Is there a gap in a qubit chain with the move 0100 ↔ 1001?

Each site of an infinite chain has the states |0⟩, |1⟩, and H = Σhᵢ, where hᵢ acts on 4 consecutive sites as 3P₁ + P₂, with orthogonal projectors on
P₁: 3|0100⟩ − |1001⟩
P₂: |1100⟩
Bound Δ, the infimum of the positive spectrum over all finite defects and domain walls between zero-energy states.

All bounds are rounded outwards (lower ones down, upper ones up). The percentage width comes from the printed bounds, as does the percentage after “at least”, which is rounded down.

Up to period 3, the repeating patterns on which no term acts are 0, 1, 01 and 011.

Upper bounds. H maps a finite defect in such patterns only to other shapes and positions of it, and any positive level among these is at least Δ (z is the Bloch phase per step, tried at ±1). A search of hundreds of defects for low levels gave these examples:
- …000 100 111… only hops, in steps of 1. On it 10H = 30 − 9z − 9z⁻¹. At z = 1 this is 6/5.
- …111 000… cannot move. On it H = 1.
- …111 0 0101… and …111 0100 0101… form a closed class, which stays in place. On it 10H = [[13,−9], [−9,27]]. Here the lowest level is (20 − √130)/10 ≤ 0.859825.

On 5 sites, h₁+h₂ splits the strings on which it acts into connected classes:
00100 01001 10011: [[27,−9,0], [−9,30,−9], [0,−9,3]]/10, eigenvalues 0, 21/10, 39/10
01000 10010: [[27,−9], [−9,3]]/10, eigenvalues 0, 3
01100 (and 2 more with this spectrum): 1
10100 11001: [[27,−9], [−9,13]]/10, characteristic polynomial 10x² − 40x + 27, eigenvalues (20 − √130)/10, (20 + √130)/10

On 7 sites, h₁+h₂+h₃+h₄ has these lowest classes:
0001100 (and 18 more with this spectrum): 1
0010000 0100100 0101001 0110011 1001100: [[27,−9,0,0,0], [−9,57,−9,0,−9], [0,−9,30,−9,0], [0,0,−9,13,0], [0,−9,0,0,13]]/10, eigenvalues 0.857, 1.12, 2.45, 3.23, …
0010100 0011001 (and 6 more with this spectrum): [[27,−9], [−9,13]]/10, characteristic polynomial 10x² − 40x + 27, eigenvalues (20 − √130)/10, (20 + √130)/10
0100000 1001000 1010010 1100110: [[27,−9,0,0], [−9,30,−9,0], [0,−9,30,−9], [0,0,−9,13]]/10, characteristic polynomial 1000x⁴ − 10000x³ + 34080x² − 45720x + 19683, eigenvalues 0.826, 1.81, 3.07, 4.30
0100001 1000100 1001001 1010011 1100111: [[27,0,−9,0,0], [0,27,−9,0,0], [−9,−9,33,−9,0], [0,0,−9,30,−9], [0,0,0,−9,13]]/10, characteristic polynomial (10x − 27)(1000x⁴ − 10300x³ + 35370x² − 46647x + 19683), eigenvalues 0.818, 1.61, 27/10, 3.19, …
1010000 1100100 1101001 1110011: [[27,−9,0,0], [−9,40,−9,0], [0,−9,30,−9], [0,0,−9,13]]/10, characteristic polynomial (10x² − 40x + 27)(50x² − 350x + 519), eigenvalues (20 − √130)/10, (35 − √187)/10, (20 + √130)/10, (35 + √187)/10

A short certificate, checked exactly, is M = 0.42{h₁,h₂} + 0.08{h₂,h₃} + 0.5{h₃,h₄} + 0.21{h₁,h₃} + 0.79{h₂,h₄} + {h₁,h₄} + ΣᵢΣ_P aᵢ(P) g(P) Pᵢ ≥ 0, where h = Σg(P) P:
projector | g | a₁, a₂, a₃, a₄ | g − Σa
P₁ | 3 | 0.23, 0.7, 0.27, 1.15 | 0.65
P₂ | 1 | 0.09, 0.09, 0.07, 0.1 | 0.65
The anticommutators have total weight 1 at each distance up to 3, as in H², and farther terms commute and have products ≥ 0. So the translates of M add up to at most H² − 0.65H, and Δ ≥ 0.65.

Lower bounds. Let εₘ be the least nonzero level of m consecutive terms with open ends. Terms more than 3 apart commute, so their products are ≥ 0, and ‖h‖ ≤ 3. Squaring the block and adding its translates, as Knabe did, then gives Δ ≥ (mεₘ − 3² × 3)/(m − 3), which no length below makes positive. More flexibly, a semidefinite program makes Σᵢⱼhᵢhⱼ/(m − |i − j|) − γΣhᵢ/m + Y⊗1 − 1⊗Y ≥ 0 on the block, where Y acts on the excited states of m − 1 terms, within each class of strings that they connect. Over all translates Y cancels and only distant products are missing, so H² ≥ γH and Δ ≥ γ.
m | largest matrix | εₘ ≥ | in the class of | unknowns in Y | γ | seconds
4 | 5 | 0.8183 | 0100001 | 37 | 0.745 | 0.1
5 | 7 | 0.8163 | 01000011 | 111 | 0.848 | 0.3
6 | 12 | 0.8157 | 010000111 | 304 | 0.8580 | 0.8
7 | 16 | 0.8156 | 0100001111 | 801 | 0.85960 | 2
8 | 24 | 0.8156 | 01000011111 | 2049 | 0.859800 | 5
9 | 30 | 0.8155 | 010000111111 | – | not run | 0.3

What mattered at m = 7. Each version of that inequality is limited by a worst block state (uncertified), whose products at distance 0, 1, … add up to about the best γ, in units of its energy. With Y = 0 it has 71, 14, 11, 3, 1, <1, <1% of its energy on successive terms, whereas Y forces equal shares.
version | % of its energy in the leading parts of h | products by distance | γ
Y = 0 | P₂: 69, P₁: 31 | 1.629, −0.829, −0.118, 0.025, ≈0, ≈0, ≈0 | 0.706
no products beyond distance 3 | P₂: 93, P₁: 7 | 1.145, −0.293, −0.001, −0.021 | 0.830
full | P₂: 94, P₁: 6 | 1.123, −0.263, ≈0, −0.001, ≈0, ≈0, ≈0 | 0.85960

So 0.859800 ≤ Δ ≤ 0.859825, a width of 0.0029% of the upper bound. The level ε₉ ≤ 0.8156, with 85, 10, 4, 1, <1, <1, ≈0, ≈0, ≈0% of its energy on successive terms, lies at least 5.1% below Δ: the ends put it inside the bulk gap.